Building Bazley's bound for ¹Σg⁺, ³Σu⁺ and ¹Σu⁺ in Be₂⁶⁺ at R = 2.5 bohr

Two electrons move in the continuum around fixed nuclei: Be(1) and Be(2) are a distance R apart, where R = 2.5. In atomic units Ĥ = h₁ + h₂ + 1/r₁₂, with h = −∇²/2 − 4/r_Be(1) − 4/r_Be(2). Energies omit the nuclear repulsion, 16/2.5 = 6.4. The point group is D∞h, of whose rotations about the z axis only multiples of 45° are used to sort the states. In each of the sectors ¹Σg⁺ (totally symmetric), ³Σu⁺ (transforming like z) and ¹Σu⁺, the levels are E₀ ≤ E₁ ≤ …, with each multiplet counted once. Which configurations carry the lower bound on E₀?

Bounds are rounded outwards (lower ones down, upper ones up), and M's diagonal is rounded up with a margin. Gaps and percentages come from the printed numbers.

The states of h below −1.57 are counted by the eigenvalues above 1 of its Birman–Schwinger kernel. Expanding that in 1300 Sturmians, with a bound on the rest, shows that eigenvalue number 27 is at most 0.987, so there are only 26: 5×σg + 5×σu + 3×πu + 2×πg + δg + δu + φu. Gaussian orbitals |i⟩ approximate those, and 2×σg + πu + πg + 2×σu more, marked °, allow for correlation. Bounds on their residuals prove h ≥ Σ eᵢ|i⟩⟨i| − 1.57(1 − P), where P projects on all 34. These are the main ones used below, with their radius about the centre of charge and their e:

orbital | √⟨r²⟩ | e
1σg | 1.31 | −9.611
1σu | 1.31 | −9.600
2σg | 1.10 | −4.371
3σg | 2.2 | −3.276
2σu | 2.3 | −3.210
3σu | 1.5 | −2.959
5σg | 3.6 | −1.812
6σg° | 1.5 | −1.122
7σg° | 2.1 | −0.732
7σu° | 2.0 | −0.006

Without repulsion a configuration has its bare energy, the sum of its e. A state with an electron outside P is only known to lie above −9.611 − 1.57 = −11.181, a ceiling on every bound from these orbitals. Bazley's projection restores part of the repulsion: by Cauchy–Schwarz, 1/r₁₂ is at least the operator that is (Q r₁₂ Q)⁻¹ on a set Q of configurations and 0 elsewhere, so that replacement lowers every level. A bound is set either by an eigenvalue of the matrix inside Q or by something left outside. Q starts from the lowest configuration. Each later step adds the lowest one outside if that holds the bound down, and otherwise the one that gains most at that step. The first few give a certificate: with their bare energies D on a diagonal and a rounded matrix M ≥ Q r₁₂ Q, completing squares in D + M⁻¹ − x leaves as many negative ones as there are eigenvalues below x. That is done with the exact M⁻¹ and shown rounded, without terms under 0.0005, and rounding M and x can leave it a little below the table's row for the same configurations. The conclusions use each table's last row, and not these short certificates.

¹Σg⁺ has 7·8/2 (σg⊗σg) + 7·8/2 (σu⊗σu) + 4·5/2 (πu⊗πu) + 3·4/2 (πg⊗πg) + 1·2/2 (δg⊗δg) + 1·2/2 (δu⊗δu) + 1·2/2 (φu⊗φu) = 75 configurations. From above, 64 correlated Gaussians give −18.8043, which leaves 0.4177 to recover from bare (1σg)².

added to Q | its bare energy | bound set by | E₀ ≥ | recovered
(1σg)² | −9.611 − 9.611 = −19.222 | (1σu)² | −19.200 | 5.3%
(1σu)² | −9.600 − 9.600 = −19.200 | Q's matrix | −18.816 | 97.2%
1σg 2σg | −9.611 − 4.371 = −13.982 | Q's matrix | −18.814 | 97.7%
1σg 3σg | −9.611 − 3.276 = −12.887 | Q's matrix | −18.813 | 97.9%
1σg 6σg° | −9.611 − 1.122 = −10.733 | Q's matrix | −18.811 | 98.4%
1σg 5σg | −9.611 − 1.812 = −11.423 | Q's matrix | −18.811 | 98.4%
1σg 7σg° | −9.611 − 0.732 = −10.343 | Q's matrix | −18.810 | 98.6%
all 75 |  | Q's matrix | −18.808 | 99.1%

For the first three, with x = −18.815:

rows of M | rows of M⁻¹, to four decimals | diagonal of D + M⁻¹ − x
1.538  −0.990  0.040 | 1.1138  0.7223  0.0514 | 0.7068
−0.990  1.539  −0.174 | 0.7223  1.1264  0.1058 | 0.7414
0.040  −0.174  1.579 | 0.0514  0.1058  0.6437 | 5.4767

The quadratic form is about 5.477(v₃ + 0.009v₁ + 0.019v₂)² + 0.739(v₂ + 0.976v₁)² + 0.0026v₁². Outside Q nothing is below 1σg 3σg at −12.887, so E₀ ≥ −18.815, against the table's −18.814. Ignoring everything outside Q, (1σg)² alone, with its own ⟨r₁₂⟩, would give the false −19.222 + 1/1.537 ≈ −18.571. Using only M's diagonal would give −18.572, which is 0.2323 above the upper bound.

³Σu⁺ has 7·7 (σg⊗σu) + 4·3 (πu⊗πg) + 1·1 (δg⊗δu) = 62 configurations. From above, 64 correlated Gaussians give −18.8042, which leaves 0.4068 to recover from bare 1σg 1σu.

added to Q | its bare energy | bound set by | E₀ ≥ | recovered
1σg 1σu | −9.611 − 9.600 = −19.211 | Q's matrix | −18.816 | 97.1%
1σu 2σg | −9.600 − 4.371 = −13.971 | Q's matrix | −18.814 | 97.6%
1σu 3σg | −9.600 − 3.276 = −12.876 | Q's matrix | −18.813 | 97.8%
1σu 6σg° | −9.600 − 1.122 = −10.722 | Q's matrix | −18.811 | 98.3%
1σu 5σg | −9.600 − 1.812 = −11.412 | Q's matrix | −18.811 | 98.3%
1σu 7σg° | −9.600 − 0.732 = −10.332 | Q's matrix | −18.810 | 98.6%
1σg 3σu | −9.611 − 2.959 = −12.570 | Q's matrix | −18.810 | 98.6%
all 62 |  | Q's matrix | −18.808 | 99.1%

For the first three, with x = −18.813:

rows of M | rows of M⁻¹, to four decimals | diagonal of D + M⁻¹ − x
2.528  −0.151  −0.137 | 0.3992  0.0382  0.0246 | 0.0012
−0.151  1.616  −0.060 | 0.0382  0.6231  0.0184 | 5.4651
−0.137  −0.060  2.315 | 0.0246  0.0184  0.4339 | 6.3709

The quadratic form is about 6.371(v₃ + 0.004v₁ + 0.003v₂)² + 5.465(v₂ + 0.007v₁)² + 0.0008v₁². Outside Q nothing is below 1σg 2σu at −12.821, so E₀ ≥ −18.813.

¹Σu⁺ has 7·7 (σg⊗σu) + 4·3 (πu⊗πg) + 1·1 (δg⊗δu) = 62 configurations. From above, 128 correlated Gaussians give −16.8674, which leaves 2.3436 to recover from bare 1σg 1σu.

added to Q | its bare energy | bound set by | E₀ ≥ | recovered
1σg 1σu | −9.611 − 9.600 = −19.211 | Q's matrix | −17.386 | 77.9%
1σu 2σg | −9.600 − 4.371 = −13.971 | Q's matrix | −17.369 | 78.6%
1σg 3σu | −9.611 − 2.959 = −12.570 | Q's matrix | −17.352 | 79.3%
1σg 7σu° | −9.611 − 0.006 = −9.617 | Q's matrix | −17.337 | 80.0%
1σu 7σg° | −9.600 − 0.732 = −10.332 | Q's matrix | −17.306 | 81.3%
1σu 6σg° | −9.600 − 1.122 = −10.722 | Q's matrix | −17.291 | 81.9%
1σg 2σu | −9.611 − 3.210 = −12.821 | Q's matrix | −17.276 | 82.6%
all 62 |  | Q's matrix | −17.092 | 90.4%

For the first three, with x = −17.358:

rows of M | rows of M⁻¹, to four decimals | diagonal of D + M⁻¹ − x
0.549  −0.095  −0.071 | 1.8616  0.1469  0.1137 | 0.0086
−0.095  1.577  −0.482 | 0.1469  0.7028  0.1956 | 4.0898
−0.071  −0.482  1.785 | 0.1137  0.1956  0.6176 | 5.4056

The quadratic form is about 5.406(v₃ + 0.021v₁ + 0.036v₂)² + 4.083(v₂ + 0.035v₁)² + 0.0012v₁². Outside Q nothing is below 1σu 3σg at −12.876, so E₀ ≥ −17.358, against the table's −17.352.

Taking out of the full Q every configuration with an orbital of one symmetry lowers the bounds by:

orbitals | ¹Σg⁺ | ³Σu⁺ | ¹Σu⁺
σg | 0.414 (to bare (1σg)²) | 0.403 (to bare 1σg 1σu) | 2.119 (to bare 1σg 1σu)
σu | 0.392 (to bare (1σu)²) | 0.403 (to bare 1σg 1σu) | 2.119 (to bare 1σg 1σu)
πu | under 0.001 | under 0.001 | 0.045
πg | under 0.001 | under 0.001 | 0.045
δg | under 0.001 | under 0.001 | under 0.001
δu | under 0.001 | under 0.001 | under 0.001
φu | under 0.001 | unused | unused

The full bounds took 20 s. In the vector that attains each (uncertified), the slack comes from the projected repulsion and from replacing h by e. Those two parts reach from the unrounded bound up to that vector's own true energy, and so need not add up to the gap to the Gaussians' upper bound. That gap is also given relative to the ionization energy (the ion's ground energy, from a separate trial function, less this level's upper bound: −9.609 + 18.804 = 9.195 for ¹Σg⁺, −9.609 + 18.804 = 9.195 for ³Σu⁺, −9.609 + 16.867 = 7.258 for ¹Σu⁺).

sector | leading weights | true − projected repulsion | ⟨h₁ + h₂⟩ − bare | gap
¹Σg⁺ | (1σg)² 0.507, (1σu)² 0.492 | 0.4029 − 0.4028 = 0.0001 | 0.0035 | 0.0037 (0.040%)
³Σu⁺ | 1σg 1σu 0.999 | 0.4029 − 0.4027 = 0.0002 | 0.0035 | 0.0038 (0.041%)
¹Σu⁺ | 1σg 1σu 0.989, 1σu 2σg 0.0025 | 2.2685 − 2.0387 = 0.2298 | 0.0177 | 0.2246 (3.1%)